The third gap of the optical superlattice −0.4 cos 2x − 1.5 cos 6x + cos 8x

An atom on the infinite line has H = −d²/dx² + V with V = −0.4 cos 2x − 1.5 cos 6x + cos 8x, of period π, in recoil units. Bound the gap between bands 3 and 4.

Bounds are rounded outwards (lower ones down, upper ones up). Percentages, and bounds on the gap for this V, come from the printed numbers.

V is even, so by Floquet theory gap n lies between the levels aₙ and bₙ that grow out of cos nx and sin nx. Here they are a₃ and b₃, of antiperiod π. Subdividing the period proves V ≥ v = −2.01, against −2.9 from the amplitudes alone.

a₃ is the second level among cos x, cos 3x, cos 5x, …, where
V cos x = −0.2 cos x − 0.2 cos 3x − 0.75 cos 5x − 0.25 cos 7x + 0.5 cos 9x
V cos 3x = −0.2 cos x − 0.75 cos 3x + 0.3 cos 5x − 0.75 cos 9x + 0.5 cos 11x
V cos 5x = −0.75 cos x + 0.3 cos 3x − 0.2 cos 7x − 0.75 cos 11x + 0.5 cos 13x
Twice the mean of f(H − E)g, for f and g up to cos 5x, is the matrix

  [0.8 − E, −0.2, −0.75]
  [−0.2, 8.25 − E, 0.3]
  [−0.75, 0.3, 25 − E]

At E = 8.25 its pivots in Gaussian elimination (exact in sign) are −7.45, 0.00537 and −2.26. As two are negative, min–max gives a₃ < 8.25. On the omitted waves H − E ≥ q² + v − E, where q ≥ 7 is the wave number. So the Schur complement is at least the matrix minus Σ uuᵀ/(q² + v − E), with u each wave's column of couplings. For the lower bound take E = 8.238:

omitted | u | denominator
cos 7x | (−0.25, 0, −0.2) | 49 − 2.01 − 8.238 = 38.752
cos 9x | (0.5, −0.75, 0) | 81 − 2.01 − 8.238 = 70.752
cos 11x | (0, 0.5, −0.75) | 121 − 2.01 − 8.238 = 110.752
cos 13x | (0, 0, 0.5) | 169 − 2.01 − 8.238 = 158.752

The entries that change are
(1, 1): −7.438 − 0.0625/38.752 − 0.25/70.752 ≈ −7.443146
(1, 2): −0.2 + 0.375/70.752 ≈ −0.194700
(1, 3): −0.75 − 0.05/38.752 ≈ −0.751290
(2, 2): 0.012 − 0.5625/70.752 − 0.25/110.752 ≈ 0.001792
(2, 3): 0.3 + 0.375/110.752 ≈ 0.303386
(3, 3): 16.762 − 0.04/38.752 − 0.5625/110.752 − 0.25/158.752 ≈ 16.754314

The pivots become −7.44, 0.00689 and 1.67. As only one is negative, a₃ ≥ 8.238.

b₃ is the second level among sin x, sin 3x, sin 5x, …, where
V sin x = 0.2 sin x − 0.2 sin 3x + 0.75 sin 5x − 1.25 sin 7x + 0.5 sin 9x
V sin 3x = −0.2 sin x + 0.75 sin 3x − 0.7 sin 5x − 0.75 sin 9x + 0.5 sin 11x
V sin 5x = 0.75 sin x − 0.7 sin 3x − 0.2 sin 7x − 0.75 sin 11x + 0.5 sin 13x
Up to sin 5x the matrix is

  [1.2 − E, −0.2, 0.75]
  [−0.2, 9.75 − E, −0.7]
  [0.75, −0.7, 25 − E]

At E = 9.722 its pivots are −8.52, 0.0327 and −0.407. As two are negative, b₃ < 9.722. For the lower bound take E = 9.71:

omitted | u | denominator
sin 7x | (−1.25, 0, −0.2) | 49 − 2.01 − 9.71 = 37.28
sin 9x | (0.5, −0.75, 0) | 81 − 2.01 − 9.71 = 69.28
sin 11x | (0, 0.5, −0.75) | 121 − 2.01 − 9.71 = 109.28
sin 13x | (0, 0, 0.5) | 169 − 2.01 − 9.71 = 157.28

The entries that change are
(1, 1): −8.51 − 1.5625/37.28 − 0.25/69.28 ≈ −8.555521
(1, 2): −0.2 + 0.375/69.28 ≈ −0.194587
(1, 3): 0.75 − 0.25/37.28 ≈ 0.743294
(2, 2): 0.04 − 0.5625/69.28 − 0.25/109.28 ≈ 0.029593
(2, 3): −0.7 + 0.375/109.28 ≈ −0.696568
(3, 3): 15.29 − 0.04/37.28 − 0.5625/109.28 − 0.25/157.28 ≈ 15.282190

The pivots become −8.56, 0.0340 and 0.383. As only one is negative, b₃ ≥ 9.71.

So 1.46 ≤ b₃ − a₃ ≤ 1.484. With other numbers of waves in each sector:

waves | a₃ | b₃ | uncertainty/gap | time
2 | [8.237, 8.256] | [9.705, 9.755] | 4.7% | 6 ms
3 | [8.238, 8.250] | [9.710, 9.722] | 1.6% | 3 ms
4 | [8.238, 8.250] | [9.710, 9.722] | 1.6% | 2 ms
5 | [8.2389, 8.2413] | [9.7111, 9.7131] | 0.30% | 2 ms
6 | [8.2389729, 8.2389740] | [9.7111352, 9.7111396] | 0.00037% | 2 ms

The gap therefore lies in [1.4721612, 1.4721667]. Against b₃ ≈ 9.711135 (from a more precise calculation), the upper bound from three waves, 9.721136, is 0.010001 too high and the lower one, 9.710846, is 0.000289 too low. Using the smallest denominator throughout would leave it 0.011235 too low. Aronszajn's projection of V − v on the same waves leaves it 0.000237 too low.

Perturbatively, a₃ − b₃ is about twice the amplitude for scattering from wave number −3 to 3. Keeping only forward steps:
−3 → −1 → 1 → 3: (−0.2)×(−0.2)×(−0.2)/(8×8) ≈ −0.000125
−3 → 3: −0.75
Twice their sum is about −1.50, which is 1.02 times the true value.

Changing one amplitude:

amplitude of cos 8x | a₃ − b₃
−1 | [−1.53, −1.52]
0 | [−1.50, −1.49]
0.5 | [−1.49, −1.48]
1 | [−1.48, −1.47]
2 | [−1.45, −1.44]
3 | [−1.42, −1.41]